Ten neutrons in the 0i13/2 shell with J = 0 and J = 12 pairing: bounds on the lowest I = 2 level

Ten neutrons occupy one j = 13/2 orbit, a finite basis of 14 states, as in the simplest model of ¹⁹²Pb on a ¹⁸²Pb core. In MeV,
H = −n₀ − n₁₂,
where n_J counts the pairs of angular momentum J = 0, 2, …, 12. Bound E, the lowest of the four levels with total spin I = 2.

Bounds are rounded outwards (lower ones down, upper ones up), and the certificate's collected terms down. Gaps and percentages come from the printed numbers.

⟨H⟩ depends only on the mean n_J ≥ 0, so minimizing it under any conditions that every state obeys bounds E from below. There are 10·9/2 = 45 pairs, so E ≥ 45·(−1) = −45. Written as a sum over pairs, I² fixes X = 6 n₂ + 20 n₄ + 42 n₆ + 72 n₈ + 110 n₁₀ + 156 n₁₂ at I(I + 1) + 10·8·j(j + 1) = 6 + 3900 = 3906. These sum rules still give −45.00, at n₀ = 519/26 and n₁₂ = 651/26.

The square of the rank-k multipole operator (k = 2, …, 13) can't be negative. Recoupled into pairs, it is G_k = 10 + 2 Σ R_k(J) n_J ≥ 0, with R_k(J) = −14{13/2 13/2 J; 13/2 13/2 k} (a 6j symbol). The four holes form pairs too. In a channel of w = 2J + 1 states, reordering the operators counts h_J = n_J + w(1 − 2·10/14) ≥ 0 of them, so n₀ ≥ 3/7, n₂ ≥ 15/7, n₄ ≥ 27/7, n₆ ≥ 39/7, n₈ ≥ 51/7, n₁₀ ≥ 9 and n₁₂ ≥ 75/7. With v particles unpaired (the seniority), the quasi-spin Casimir gives n₀ = (10 − v)(6 − v)/28. The levels divide into 1 with v = 2 and 3 with v = 4, so n₀ ≤ 8/7.

Of these 20 inequalities the minimum violates twelve. Each step imposes the violated one that raises the bound most. Only the closest runners-up are named, and bounds come from the unrounded minima.
1. G₁₃ ≈ 10 − 2 n₀ − 1.3 n₂ − 0.4673 n₄ − 0.0885 n₆ − 0.008 n₈ − 0.0003 n₁₀ − 3×10⁻⁶ n₁₂ is −29.9 there. Imposing G₁₃ ≥ 0 gives E ≥ −23.21, at n₀ ≈ 4.04, n₆ ≈ 21.79 and n₁₂ ≈ 19.17. In its place, n₀ ≤ 8/7 would give −25.43, G₃ (which was −48) would give −25.72 and G₅ (which was −50) would give −26.69.
2. Imposing n₁₀ ≥ 9 gives E ≥ −18.07, at n₀ ≈ 4.20, n₆ ≈ 17.93, n₁₀ = 9 and n₁₂ ≈ 13.86. In its place, G₄ (which was −17) would give −20.24, n₈ ≥ 51/7 would give −21.60 and n₂ ≥ 15/7 would give −22.04.
3. Imposing n₈ ≥ 51/7 gives E ≥ −16.46, at n₀ ≈ 4.43, n₆ ≈ 12.26, n₈ = 51/7, n₁₀ = 9 and n₁₂ ≈ 12.03. In its place, n₂ ≥ 15/7 would give −16.90.
4. Imposing n₀ ≤ 8/7 gives E ≥ −14.82, at n₀ = 8/7, n₂ ≈ 1.39, n₄ ≈ 12.51, n₈ = 51/7, n₁₀ = 9 and n₁₂ ≈ 13.67. In its place, n₂ ≥ 15/7 would give −15.29.
5. Imposing n₆ ≥ 39/7 gives E ≥ −14.14, at n₀ = 8/7, n₂ ≈ 3.54, n₄ ≈ 5.46, n₆ = 39/7, n₈ = 51/7, n₁₀ = 9 and n₁₂ ≈ 12.99. In its place, G₉ (which was −8.9) would give −14.30.
6. G₃ = 10 − (48620 n₀ + 31603 n₂ + 2105 n₄ − 19994 n₆ − 16654 n₈ + 10725 n₁₀ + 17303 n₁₂)/24310 is −1.0 there. Imposing G₃ ≥ 0 gives E ≥ −14.06, at n₀ = 8/7, n₂ ≈ 2.75, n₄ ≈ 6.34, n₆ = 39/7, n₈ = 51/7, n₁₀ = 9 and n₁₂ ≈ 12.91.
Now all 20 hold, and G₁₃ is no longer tight. For a certificate, subtract the conditions with rounded multipliers, collect terms, and give all 45 pairs the lowest coefficient:
H ≥ H − 0.657 h₁₀ − 0.3009 h₈ − 0.9855 (8/7 − n₀) − 0.08038 h₆ − 0.08056 G₃ + 0.006983 (X − 3906)
≥ −20.6544 + 0.1466 n₀ + 0.1466 n₂ + 0.1466 n₄ + 0.1466 n₆ + 0.1466 n₈ + 0.1466 n₁₀ + 0.1466 n₁₂
≥ −20.6544 + 45·0.1466 ≥ −14.06.
Leaving out one group at a time, the linear program falls to −15.52 without the hole pairs, to −14.88 without seniority and to −14.29 without the odd-rank G_k, and can spare the even-rank G_k.

Trial states in this sector bound E from above. The one of seniority 2, with n_J ≈ 1.14, 3.26, 4.60, 6.30, 7.86, 9.62, 12.21, gives E ≤ −13.35. One of greatest G₂, with n_J ≈ 0.96, 3.04, 5.34, 6.53, 7.41, 9.01, 12.71, gives E ≤ −13.67. The best I = 2 vector in 53 determinants (40 ms), with n_J ≈ 1.03, 3.03, 5.26, 6.50, 7.45, 9.06, 12.67, gives E ≤ −13.69. The best vector's excess of 0.37 MeV over −14.06 comes from the certificate's terms (multiplier times value in the unrounded state), led by 0.9855·0.114 for (8/7 − n₀) (30%), 0.08056·0.981 for G₃ (21%), 0.08038·0.929 for h₆ (20%), 0.3009·0.167 for h₈ (14%) and 0.657·0.0598 for h₁₀ (11%). The other 4% is rounding.

For O of the form a†a†a† (T1) or a†a†a (T2), the three-body terms of O†O + OO† ≥ 0 cancel, which leaves 34 matrix conditions on the n_J, of size ≤ 7. Step 6 violates ten, above all T2 at rank 7/2. That one implies −119 n₀ − 42 n₂ − 23 n₄ + 137 n₆ + 45 n₈ − 19 n₁₀ − 45 n₁₂ ≥ 0, where step 6 has −58, and this cut alone gives −14.03. With all 34, a minimum (uncertified) has n_J ≈ 1.14, 2.79, 5.64, 6.35, 7.29, 9.00, 12.79.
conditions | E ≥ | gap | time
sum rules | −45.00 | 3772% | <1 ms
linear program | −14.06 | 45% | 2 ms
+ T1 | −14.06 | 45% | 20 ms
+ T2 | −13.94 | 30% | 60 ms
Gaps to the upper bound are shares of the 0.83 MeV of binding below −12.86, the mean energy of all states. So −13.94 ≤ E ≤ −13.69 MeV, with the lower bound from the T2 row, whose own certificate isn't printed.

Nearby spins have these numbers of levels, two lower bounds and upper bound.
I | levels | linear program | + T1, T2 | E ≤
0 | 2 | −14.85 | −14.55 | −14.43
2 | 4 | −14.06 | −13.94 | −13.69
3 | 1 | −13.40 | −13.26 | −12.13
4 | 5 | −14.16 | −14.04 | −13.20
5 | 3 | −13.52 | −13.38 | −12.16
6 | 5 | −14.31 | −14.18 | −13.33
7 | 3 | −13.70 | −13.52 | −12.31
8 | 6 | −14.52 | −14.30 | −13.56
A further trial vector, of unrestricted spin, puts the ground state at or below −14.86. Run on all 19 possible spins, listed or not, the linear program leaves I = 12, 15, 16, 17, 18 or 20 for it, the least bound among the rest being −14.85 at I = 0. Adding T1 and T2 proves that I = 20, the least bound among the rest being −14.79 at I = 10, where only the linear program was run.